A stack of six layers of electrons

Fermions with the Coulomb interaction fill parallel planes, each with density 1/(πr_s²) and a neutralizing background in that plane, with no tunnelling. In Hartree units, we bound the ground-state energy per particle, ε, for d = 5, 8 and 20.

Layer | Height z | Charge | r_s | Flavours | Principal masses
1 | 0 | −1 | 10 | 2 | 5
2 | d | −1 | 8 | 6 | 1, 9
3 | 2d | −1 | 10 | 1 | 1, 2
4 | 3d | −1 | 10 | 2 | 1, 9
5 | 4d | −1 | 20 | 6 | 5, 25
6 | 6d | −1 | 15 | 2 | 0.5

Bounds on ε are rounded outwards (lower ones down, upper ones up). Gaps and the trial's gain come from the printed numbers.

A layer with ν flavours has kinetic energy at least t = 1/(ν m r_s²), and its Fermi sea has the exchange energy −8/(3π√ν r_s), with m the masses' geometric mean and exchange reduced by the ellipse. From above, each layer is independently a sea, a polarized sea or a crystal (a polarized determinant of Gaussians on a triangular lattice). Let x be its share of the particles.

Layer | Share x | t | Exchange | Best state | Kinetic | Potential
1 | 144/757 | 0.00100 | −0.0600 | crystal | 0.00656 | −0.10409
2 | 225/757 | 0.000868 | −0.0403 | crystal | 0.01739 | −0.12425
3 | 144/757 | 0.00707 | −0.0842 | crystal | 0.01298 | −0.09742
4 | 144/757 | 0.00167 | −0.0558 | crystal | 0.01113 | −0.09940
5 | 36/757 | 0.0000373 | −0.0167 | crystal | 0.00187 | −0.05365
6 | 64/757 | 0.00444 | −0.0400 | crystal | 0.01276 | −0.06289
So Σxt = 0.00249 and ε ≤ −0.0898.

From below (Onsager, Lieb–Narnhofer), smear each charge of layer i, and its background, over a ball of radius Rᵢ, and let zᵢⱼ be the layers' distances. By Newton's theorem that can only lower repulsion. The smeared energy is positive, once the self-energies 3x/(5R) are added. A sheet's potential is −2πn|z|, so unsmearing the backgrounds costs xᵢ⟨|zᵢⱼ + h − h′| − zᵢⱼ⟩/r_s,j² for each ordered pair of layers, h and h′ being heights in their balls. Within a layer that's 18xR/(35r_s²). For hollow shells 3/5 and 18/35 become 1/2 and 2/3.

d = 5 | 1 | 2 | 3 | 4 | 5 | 6
R | 7.7 | 6.6 | 6.9 | 7.9 | 9.5 | 13.6
R/r_s | 0.77 | 0.83 | 0.69 | 0.79 | 0.48 | 0.91
self-energy | 0.01482 | 0.02702 | 0.01654 | 0.01445 | 0.00300 | 0.00373
own background | 0.00753 | 0.01576 | 0.00675 | 0.00773 | 0.00058 | 0.00263
The overlap 1–2 (7.7 + 6.6 > 5) costs 0.00363, 2–3 (6.6 + 6.9 > 5) costs 0.00295, 3–4 (6.9 + 7.9 > 5) costs 0.00260, 4–5 (7.9 + 9.5 > 5) costs 0.00106 and 5–6 (9.5 + 13.6 > 10) costs 0.00023. The remaining overlaps 1–3, 1–4, 2–4, 2–5, 3–5, 3–6 and 4–6 together cost 0.00032. So ε ≥ 0.00249 − 0.07956 − 0.04098 − 0.01079, which certifies −0.1289.

d = 8 | 1 | 2 | 3 | 4 | 5 | 6
R | 8.9 | 7.4 | 8.2 | 9 | 11.6 | 15.5
R/r_s | 0.89 | 0.93 | 0.82 | 0.90 | 0.58 | 1.0
self-energy | 0.01282 | 0.02410 | 0.01392 | 0.01268 | 0.00246 | 0.00327
own background | 0.00871 | 0.01767 | 0.00802 | 0.00880 | 0.00071 | 0.00300
The overlap 1–2 (8.9 + 7.4 > 8) costs 0.00138, 3–4 (8.2 + 9 > 8) costs 0.00116, 2–3 (7.4 + 8.2 > 8) costs 0.00107, 4–5 (9 + 11.6 > 8) costs 0.00065 and 5–6 (11.6 + 15.5 > 16) costs 0.00006. The remaining overlaps 1–3, 2–4, 3–5 and 4–6 together cost less than 0.00001. So ε ≥ 0.00249 − 0.06925 − 0.04691 − 0.00433, which certifies −0.1180.

d = 20 | 1 | 2 | 3 | 4 | 5 | 6
R | 10.8 | 8.6 | 10.8 | 10.7 | 18.7 | 16.2
R/r_s | 1.1 | 1.1 | 1.1 | 1.1 | 0.94 | 1.1
self-energy | 0.01057 | 0.02074 | 0.01057 | 0.01067 | 0.00153 | 0.00313
own background | 0.01057 | 0.02054 | 0.01057 | 0.01047 | 0.00114 | 0.00313
The overlap 4–5 (10.7 + 18.7 > 20) costs 0.00005. The remaining overlap 3–4 costs less than 0.00001. So ε ≥ 0.00249 − 0.05721 − 0.05642 − 0.00006, which certifies −0.1112.

ε ≥ | d = 5 | d = 8 | d = 20
equal shells | −0.1377 (R = 5.9) | −0.1255 (R = 6.7) | −0.1178 (R = 8.3)
unequal shells | −0.1348 | −0.1231 | −0.1157
unequal balls | −0.1289 | −0.1180 | −0.1112
best gap/0.0923, the trial's gain over Σxt | 42% | 31% | 23%